The one-dimensional soft-Coulomb model of H₄⁺

Three electrons on a continuous line repel by w(r) = 1/√(r² + 2.25), in atomic units. Fixed nuclei of charges 1, 1, 1 and 1 at x = −4.25, −0.25, 2.75 and 4.25 attract each with v(x) = −1/√((x + 4.25)² + 2.25) − 1/√((x + 0.25)² + 2.25) − 1/√((x − 2.75)² + 2.25) − 1/√((x − 4.25)² + 2.25). E is the lowest doublet, and E′ the lowest quartet. Nuclear repulsion is not included.

Bounds, including those on v, orbital energies and Onsager's cost, are rounded outwards (lower ones down, upper ones up). Gaps and the percentage recovered come from the printed numbers.

Cutting the line at ±15 with Neumann conditions can only lower E, and v ≥ −0.291 outside. With one, two or three electrons out there, their repulsion dropped and the rest bounded as below, the energy is at least −2.420 − 0.291 = −2.711, −1.419 − 2 × 0.291 = −2.001 or −3 × 0.291 = −0.873. So a lower bound for |x| < 15 holds on the whole line, up to −2.711.

At the nuclei, v(−4.25) = −2/3 − 1/√18.25 − 1/√51.25 − 1/√74.5 = −1.156, v(−0.25) = −1/√18.25 − 2/3 − 1/√11.25 − 1/√22.5 = −1.410, v(2.75) = −1/√51.25 − 1/√11.25 − 2/3 − 1/√4.5 = −1.576 and v(4.25) = −1/√74.5 − 1/√22.5 − 1/√4.5 − 2/3 = −1.465. Inside the cuts, orbitals 1 to 4 have energies of at least −1.419, −1.203, −1.017, −0.864. Dropping w gives E ≥ −2 × 1.419 − 1.203 = −4.041.

Onsager: w is positive definite, so the three electrons with countercharges 0.6, 0.8, 0.8 and 0.6 at −4.25, −0.25, 2.75 and 4.25 have energy ≥ 0, self-terms included. In place of their repulsion, v becomes −0.4/√((x + 4.25)² + 2.25) − 0.2/√((x + 0.25)² + 2.25) − 0.2/√((x − 2.75)² + 2.25) − 0.4/√((x − 4.25)² + 2.25), at a cost of ½(3 + 0.6² + 0.8² + 0.8² + 0.6²)w(0) + 0.48w(1.5) + 0.64w(3) + 0.48w(4) + 0.48w(4.5) + 0.48w(7) + 0.36w(8.5) ≤ 2.407. The new levels inside the cuts give E ≥ −2 × 0.373 − 0.301 − 2.407 = −3.454, recovering 62% of w's effect (about 0.953).

A preliminary trial state gives E ≤ −3.08. Bazley's inequality w ≥ P[P(w + c)⁻¹P]⁻¹P − c holds for any projection P and shift c > 0. If P keeps the orbital products with energy under the cutoff −3.08 + 3c, all others stay at or above −3.08, and a finite matrix gives the bound. Projected singly, the pairs in the orbitals (1,1,2), even or odd under exchange, would trade means for harmonic means:
pair | number | ⟨w⟩ | 1/⟨1/(w + 0.1)⟩ − 0.1
(1,1) even | 1 | 0.476 | 0.434
(1,2) odd | 1.5 | 0.360 − 0.075 ≈ 0.285 | 0.260
(1,2) even | 0.5 | 0.360 + 0.075 ≈ 0.435 | 0.377
First order is about −4.041 + 0.476 + 1.5 × 0.285 + 0.5 × 0.435 ≈ −2.920. The cutoff −2.78 keeps 59 doublets and gives −3.090. The best trial state's main configurations in the first eight orbitals have these uncertified weights.
orbitals | energy | in that matrix's lowest state | in the best trial state
(1,1,2) | −2 × 1.419 − 1.203 = −4.041 | 0.4259 | 0.4212
(1,1,3) | −2 × 1.419 − 1.017 = −3.855 | 0.3962 | 0.3952
(1,1,4) | −2 × 1.419 − 0.864 = −3.702 | 0.0997 | 0.1005
(1,2,3) | −1.419 − 1.203 − 1.017 = −3.639 | 0.0284 | 0.0278
(2,2,3) | −2 × 1.203 − 1.017 = −3.423 | 0.0141 | 0.0155
(1,3,4) | −1.419 − 1.017 − 0.864 = −3.300 | 0.0107 | 0.0112
(1,2,4) | −1.419 − 1.203 − 0.864 = −3.486 | 0.0068 | 0.0074
all others | – | 0.0182 | 0.0212

Rayleigh–Ritz with walls at ±15 gives upper bounds, and gaps are relative to w's effect, 0.953.
c | cutoff | Neumann states | lower | upper | gap | time
0.1 | −2.78 | 59 | −3.0897 | −3.0863 | 0.36% | 80 ms
0.3 | −2.18 | 187 | −3.08824 | −3.08754 | 0.073% | 0.10 s
0.7 | −0.98 | 858 | −3.08783 | −3.08772 | 0.012% | 0.43 s
With fewer states, Neumann cuts at ±6 give −3.160 inside but only −3.412 outside, and walls there give −3.013. Neumann cuts at ±9 give −3.089 inside and −2.959 outside, and walls there give −3.087. Altogether −3.08783 ≤ E ≤ −3.08772.

The same method encloses the other state.
state | bound without w (inside the cuts) | main orbitals and weight | lower | upper | minus E
lowest quartet | −3.639 | (1,2,3), 80% | −2.939532 | −2.939498 | [0.148188, 0.148332]

Moving the four nuclei gives:
spacings | nuclear repulsion | that plus E | E′ − E
3, 2, 0.5 | 2.0406 | [−1.53076, −1.53055] | [0.31857, 0.31887]
3.5, 2.5, 1 | 1.7243 | [−1.59139, −1.59104] | [0.22176, 0.22228]
4, 3, 1.5 | 1.469991 | [−1.61784, −1.61772] | [0.148188, 0.148332]
4.5, 3.5, 2 | 1.2706 | [−1.61857, −1.61840] | [0.09457, 0.09481]
5.5, 4.5, 3 | 0.9904 | [−1.58167, −1.58150] | [0.03242, 0.03266]
So along this path the total has a local minimum between (4, 3, 1.5) and (5.5, 4.5, 3).